Testing a local energy checked on a grid for a cubic potential in three dimensions

(a) A particle in three dimensions has H = −∇² + V with V = r³/2 + 4r² + 4r (ħ²/2m = 1). E₀ is its lowest energy. The ground state has no node, so work among radial states. Here ∇²ψ = ψ″ + 2ψ′/r, with weight r². Let C be the least value of Hξ/ξ at r = 1, 2 and 3, where ξ > 0 has −ξ′/ξ = 3r − 2. Prove or refute the claim E₀ ≥ C.
(b) As in (a), with V = 4r³ + 4r² + 4r and −ξ′/ξ = 4r − 3/r.
(c) As in (a), with V = 9r³ + 4r² + 4r and −ξ′/ξ = 2r.

Bounds are rounded outwards (lower ones down, upper ones up). Gaps and percentages come from the rounded numbers as printed.

(a) The local energy is r³/2 + 4r² + 4r + (9 − 4/r) − (9r² − 12r + 4) = r³/2 − 5r² + 16r + 5 − 4/r, with the values
  r = 1: 1/2 − 5 + 16 + 5 − 4 = 25/2
  r = 2: 4 − 20 + 32 + 5 − 2 = 19
  r = 3: 27/2 − 45 + 48 + 5 − 4/3 = 121/6
so C = 25/2 = 12.5. But at r = 1/2 it is 1/16 − 5/4 + 8 + 5 − 8 = 61/16, which is lower, so Barta's inequality with ξ does not give C.

The state ψ = e^(−a²r²/2) has ⟨rⁿ⁺²⟩/⟨rⁿ⟩ = (n + 3)/(2a²) and ⟨r⟩ = 2/(√π·a), and kinetic energy 3a²/2. So ⟨H⟩ = 3a²/2 + 2/(√π·a³) + 6/a² + 8/(√π·a), which has a minimum near a = 1.64, and a = 5/3 gives E₀ ≤ 25/6 + 54/(125√π) + 54/25 + 24/(5√π) < 9.279. That is less than C, so the claim is false.

A valid lower bound. For real W(r), integrating ‖ψ′ + Wψ‖² by parts gives H = A†A + U, with A = d/dr + W and U = V + div W − W², where div W = W′ + 2W/r (it is enough to treat ψ that vanish near r = 0). As A†A ≥ 0, E₀ ≥ inf U, and a number lies under U if the difference can be written with no negative term. With W = br + a, U = r³/2 + (4 − b²)r² + (4 − 2ab)r + 3b − a² + 2a/r, and inf U is largest near a = 0.175 and b = 2.48. For W = 37r/15 + 11/60,
  div W = 37/5 + 11/(30r) and W² = 1369r²/225 + 407r/450 + 121/3600
  U = r³/2 − 469r²/225 + 1393r/450 + 26519/3600 + 11/(30r)
  r(U − 367/40) = r⁴/2 − 469r³/225 + 1393r²/450 − 6511r/3600 + 11/30 = (r − 1/2)²[(1/2)(r − 8/5)² + 7r/450 + 389/4800] + (361/14400)(r − 39/38)² ≥ 0
so E₀ ≥ 367/40 = 9.175.

So 9.175 ≤ E₀ ≤ 9.279, a gap of 1.1% of the zero-point energy. Numerically (uncertified) E₀ ≈ 9.2709. On the same scale the lower bound misses it by 1.0%, and the upper by 0.087%. C = 12.5 lies above the numerical E₀ by 35% of that scale.

(b) The local energy is 4r³ + 4r² + 4r + (12 − 3/r²) − (16r² − 24 + 9/r²) = 4r³ − 12r² + 4r + 36 − 12/r², with the values
  r = 1: 4 − 12 + 4 + 36 − 12 = 20
  r = 2: 32 − 48 + 8 + 36 − 3 = 25
  r = 3: 108 − 108 + 12 + 36 − 4/3 = 140/3
so C = 20. But at r = 1/2 it is 1/2 − 3 + 2 + 36 − 48 = −25/2, which is lower, so Barta's inequality with ξ does not give C.

The state ψ = e^(−a²r²/2) has ⟨rⁿ⁺²⟩/⟨rⁿ⟩ = (n + 3)/(2a²) and ⟨r⟩ = 2/(√π·a), and kinetic energy 3a²/2. So ⟨H⟩ = 3a²/2 + 16/(√π·a³) + 6/a² + 8/(√π·a), which has a minimum near a = 1.85, and a = 7/4 gives E₀ ≤ 147/32 + 1024/(343√π) + 96/49 + 32/(7√π) < 10.82. That is less than C, so the claim is false.

A valid lower bound. With W = ar, U = 4r³ + (4 − a²)r² + 4r + 3a, and inf U is largest near a = 3.46. For W = 69r/20,
  div W = 207/20 and W² = 4761r²/400
  U = 4r³ − 3161r²/400 + 4r + 207/20
  U − 207/20 = 4r³ − 3161r²/400 + 4r = 4r(r − 1)² + 39r²/400 ≥ 0
so E₀ ≥ 207/20 = 10.35.

So 10.35 ≤ E₀ ≤ 10.82, a gap of 4.4% of the zero-point energy. Numerically (uncertified) E₀ ≈ 10.751. On the same scale the lower bound misses it by 3.7%, and the upper by 0.64%. C = 20 lies above the numerical E₀ by 86% of that scale.

(c) The local energy is 9r³ + 4r² + 4r + 6 − 4r² = 9r³ + 4r + 6, with the values
  r = 1: 9 + 4 + 6 = 19
  r = 2: 72 + 8 + 6 = 86
  r = 3: 243 + 12 + 6 = 261
so C = 19. But as r → 0 it tends to 6, which is lower, so Barta's inequality with ξ does not give C.

The state ψ = e^(−a²r²/2) has ⟨rⁿ⁺²⟩/⟨rⁿ⟩ = (n + 3)/(2a²) and ⟨r⟩ = 2/(√π·a), and kinetic energy 3a²/2. So ⟨H⟩ = 3a²/2 + 36/(√π·a³) + 6/a² + 8/(√π·a), which has a minimum near a = 2.03, and a = 2 gives E₀ ≤ 6 + 9/(2√π) + 3/2 + 4/√π = 15/2 + 17/(2√π) < 12.296. That is less than C, so the claim is false.

A valid lower bound. With W = ar, U = 9r³ + (4 − a²)r² + 4r + 3a, and inf U is largest near a = 4.00. For W = 4r,
  div W = 12 and W² = 16r²
  U = 9r³ − 12r² + 4r + 12
  U − 12 = 9r³ − 12r² + 4r = 9r(r − 2/3)² ≥ 0
so E₀ ≥ 12.

So 12.000 ≤ E₀ ≤ 12.296, a gap of 2.4% of the zero-point energy. Numerically (uncertified) E₀ ≈ 12.2828. On the same scale the lower bound misses it by 2.3%, and the upper by 0.11%. C = 19 lies above the numerical E₀ by 55% of that scale.